Ground-state bootstrap of a ring of double wells

On the whole of ℝ⁴, with ħ = 1, H = ½(p_x² + p_y² + p_z² + p_w²) + V and
  V = −0.5(x² + y² + z² + w²) + 0.1(x⁴ + y⁴ + z⁴ + w⁴) + 0.5[(x² − w²)² + (x² − y²)² + (y² − z²)² + (z² − w²)²].
Bound the ground energy E₀ on both sides.

Bounds, including derived ones, are rounded outwards (lower ones down, upper ones up). Widths, growth factors and percentages come from the printed numbers, and keep two significant digits.

Expanded, V = 1.1x⁴ − x²y² − x²w² + 1.1y⁴ − y²z² + 1.1z⁴ − z²w² + 1.1w⁴ − 0.5x² − 0.5y² − 0.5z² − 0.5w². The ground state is invariant under w → −w, z → −z, y → −y, x → −x, (y, w) → (w, y), (x, z) → (z, x) and (x, y, z, w) → (y, x, w, z). The partial derivatives of V are
  V_x = 4.4x³ − 2xy² − 2xw² − x
  V_y = −2x²y + 4.4y³ − 2yz² − y
  V_z = −2y²z + 4.4z³ − 2zw² − z
  V_w = −2x²w − 2z²w + 4.4w³ − w
Stationarity, ⟨[H, O]⟩ = 0, gives
  O = xp_x: ⟨p_x²⟩ = 4.4⟨x⁴⟩ − 2⟨x²y²⟩ − 2⟨x²w²⟩ − ⟨x²⟩
So E₀ = ⟨ε⟩, with ε = 3.3x⁴ − 3x²y² − 3x²w² + 3.3y⁴ − 3y²z² + 3.3z⁴ − 3z²w² + 3.3w⁴ − x² − y² − z² − w².

Every state has ⟨O†O⟩ ≥ 0, and the ground state also has ⟨O†[H, O]⟩ ≥ 0, as O cannot lower its energy. For O = ∂_x + W, with a polynomial W, these are ⟨P⟩ ≥ 0 and ⟨N⟩ ≥ 0, where
  P = xV_x + W² − W_x, N = ½V_xx − 2WV_x + 0.5|∇W|², and likewise in the other variables.

From below:
  O = ∂_x + 0.2x: P₁ = 4.4x⁴ − 2x²y² − 2x²w² − 0.96x² − 0.2
  O = ∂_y + 0.2y: P₂ = −2x²y² + 4.4y⁴ − 2y²z² − 0.96y² − 0.2
  O = ∂_z + 0.2z: P₃ = −2y²z² + 4.4z⁴ − 2z²w² − 0.96z² − 0.2
  O = ∂_w + 0.2w: P₄ = −2x²w² − 2z²w² + 4.4w⁴ − 0.96w² − 0.2
  ε − 0.5P₁ − 0.5P₂ − 0.5P₃ − 0.5P₄ = 1.1x⁴ − x²y² − x²w² + 1.1y⁴ − y²z² + 1.1z⁴ − z²w² + 1.1w⁴ − 0.52x² − 0.52y² − 0.52z² − 0.52w² + 0.4
This equals −2.5 + vᵀGv, where the positive pivots of G's Gaussian elimination show that it is a sum of squares:
  v = (w², z², y², x², 1), G = [1.1, −0.5, 0, −0.5, −0.26; −0.5, 1.1, −0.5, 0, −0.26; 0, −0.5, 1.1, −0.5, −0.26; −0.5, 0, −0.5, 1.1, −0.26; −0.26, −0.26, −0.26, −0.26, 2.9], pivots ≈ 1.1, 0.87, 0.81, 0.33, 0.20
Hence E₀ ≥ −2.5.

From above:
  O = ∂_x + 6.2x: N₅ = −54.56x⁴ + 24.8x²y² + 24.8x²w² + 19x² − y² − w² + 18.72
  O = ∂_y + 6.2y: N₆ = 24.8x²y² − 54.56y⁴ + 24.8y²z² − x² + 19y² − z² + 18.72
  O = ∂_z + 6.2z: N₇ = 24.8y²z² − 54.56z⁴ + 24.8z²w² − y² + 19z² − w² + 18.72
  O = ∂_w + 6.2w: N₈ = 24.8x²w² + 24.8z²w² − 54.56w⁴ − x² − z² + 19w² + 18.72
  −ε − 0.062N₅ − 0.062N₆ − 0.062N₇ − 0.062N₈ = 0.08272x⁴ − 0.0752x²y² − 0.0752x²w² + 0.08272y⁴ − 0.0752y²z² + 0.08272z⁴ − 0.0752z²w² + 0.08272w⁴ − 0.054x² − 0.054y² − 0.054z² − 0.054w² − 4.64256
This equals −5.1 + vᵀGv:
  v = (w², z², y², x², 1), G = [0.08272, −0.0376, 0, −0.0376, −0.027; −0.0376, 0.08272, −0.0376, 0, −0.027; 0, −0.0376, 0.08272, −0.0376, −0.027; −0.0376, 0, −0.0376, 0.08272, −0.027; −0.027, −0.027, −0.027, −0.027, 0.45744], pivots ≈ 0.083, 0.066, 0.061, 0.024, 0.070
Hence E₀ ≤ 5.1.

Give weight 1 to x, y, z and w and weight 2 to each momentum. Both conditions, for all O up to a total weight, and stationarity, for products of two such O, form a semidefinite program in the moments. Its least and greatest ⟨H⟩ bound E₀, and its duals are checked exactly. The width between the bounds is relative to the zero-point energy, E₀ − min V ≈ 4.13.

constraints | free moments | lower | upper | width | seconds
⟨V⟩ with position moments only | 4 | −2.5001 | none | — | 0.04
weight 2, without ⟨O†[H, O]⟩ ≥ 0 | 4 | −2.31 | none | — | 0.1
weight 2 (19 operators) | 4 | −2.31 | 5.02 | 1.8 | 0.1
weight 3 (55 operators) | 10 | 1.557 | 2.87 | 0.32 | 0.5
weight 4 (140 operators) | 22 | 1.6283 | 1.75 | 0.029 | 2
weight 5 (316 operators) | 43 | 1.63208 | 1.6347 | 6.3×10⁻⁴ | 4
weight 6 (660 operators) | 80 | 1.6323420 | 1.632391 | 1.2×10⁻⁵ | 14
weight 7 (1284 operators) | 143 | 1.63234967 | 1.63235067 | 2.4×10⁻⁷ | 100

Trial states give E₀ ≤ 1.674 (Hartree product) and E₀ ≤ 1.6323524 (20 oscillator states a variable). The bootstrap's upper bound passes the first at weight 5.

With constraints left out at weight 5, each bound's distance from the opposite end of the best interval, [1.63234967, 1.63235067], grows by the factor in brackets:

restriction | lower | upper
momenta appear in no product | 1.562 (×260) | 4.25 (×1100)
no product of two momenta | 1.6304 (×7.2) | 1.723 (×39)
no O above weight 2 mixes variables | 1.27 (×1300) | 3.20 (×670)
⟨O†O⟩ only without momenta | 1.563 (×260) | 1.85 (×93)
⟨O†O⟩ only to weight 4 | 1.63143 (×3.4) | 1.652 (×8.4)

The same constraints bound other means. The further columns are uncertified.

mean of | certified at weight 5 | a loose optimum at weight 2, without ⟨O†[H, O]⟩ ≥ 0 | Hartree product state
x² | [0.4211, 0.4228] | 2.593 | 0.40
x²y² | [0.2030, 0.2059] | 6.72 | 0.16
y²w² | [0.1849, 0.1879] | 6.72 | 0.16
x⁴ | [0.4359, 0.4390] | 6.723 | 0.40
p_x² | [0.68468, 0.68564] | 0.096 | 0.69

The loose optimum has ⟨x⁴⟩/⟨x²⟩² = 1.00, as if |x| took a single value, while the true ratio is in [2.438, 2.476]. The covariance of x² and y² is in [0.0242, 0.0286], so they are correlated. A Gaussian with variances 0.34, 0.34, 0.34 and 0.34 gives E₀ ≤ 1.855, above the best upper bound by 5.4% of the zero-point energy.